Particular solutions in a convex quadrilateral

The vertices are A(0, 0), B(5, 2), C(4, 3) and D(1, 3), anticlockwise. Enclose the lowest eigenvalues of the continuum −∇² with hard walls.

Bounds are rounded outwards (lower ones down, upper ones up), and the relative error ε is rounded up.

In polar coordinates about a corner, with θ = 0 on the next side and continuous across the polygon, write [ν] = J_ν(1.79r) sin νθ. If ν is a multiple of 180°/angle, this vanishes on both adjacent sides. The sum u of the terms below solves −∇²u = 1.79²u exactly, and is fitted to be small on the walls. Every fit starts from an accurate finite-element estimate of the level.

corner | angle | terms | r, θ at (2, 2) | value there
A | 49.76° | 0.04[3.617] | 2.828, 23.2° | 0.016
B | 66.80° | 0.03[2.695] | 3.000, 45.0° | 0.005
C | 135° | 0.27[4/3] + 0.04[8/3] + 0.19[4] | 2.236, 26.6° | 0.085
D | 108.43° | 1.78[1.660] − 0.34[3.320] + 0.53[4.980] | 1.414, 63.4° | 0.895

side | u at its midpoint, corner by corner | proved bound on its size along the side
AB | −0.044 + 0.053 = 0.009 | 0.025
BC | −0.0046 + 0.0148 = 0.0102 | 0.019
CD | 0.0015 + 0.0091 = 0.0106 | 0.012
DA | −0.005 + 0.004 = −0.001 | 0.025

On the disc of radius 1 about (2, 2), the angular mean of u is 1.001 J₀(1.79r), whose square integrates to 1.001²π×1²(J₀² + J₁²), with J₀ = 0.346 and J₁ = 0.581 at the rim. So ‖u‖ ≥ 1.19. Then ε = (wall maximum)√area/‖u‖ ≤ 0.025√8/1.19 ≤ 0.060, and Moler–Payne puts a level between 1.79²/(1 ± ε), in [3.02, 3.41]. It is λ₁, since finite elements prove λ₂ ≥ 5.51. Longer sums, with the wavenumber refitted, give:

terms | relative error ε | lower | upper | time
16 | 0.0081 | 3.189 | 3.242 | 90 ms
24 | 0.00053 | 3.2142 | 3.2177 | 0.1 s
32 | 4.8×10⁻⁵ | 3.21582 | 3.21614 | 0.2 s
40 | 6.9×10⁻⁶ | 3.215959 | 3.216004 | 0.2 s
48 | 1.6×10⁻⁶ | 3.215976 | 3.215987 | 0.4 s

With one corner left out and all 32 terms placed at the others, ε is 0.0093 without C (ν = 4/3), 0.0058 without D (ν = 1.660), 6.2×10⁻⁵ without A (ν = 3.617) and 5.8×10⁻⁵ without B (ν = 2.695).

Higher levels are enclosed in the same way, and numbered by finite-element bounds on their neighbours.

level | the one before ≤ | the next ≥ | ε, 48 terms | enclosure
2 | 3.22 | 8.22 | 2.6×10⁻⁶ | 5.563604 to 5.563634
3 | 5.57 | 9.88 | 7.6×10⁻⁵ | 8.3243 to 8.3257
4 | 8.33 | 11.8 | 7.1×10⁻⁶ | 10.02967 to 10.02983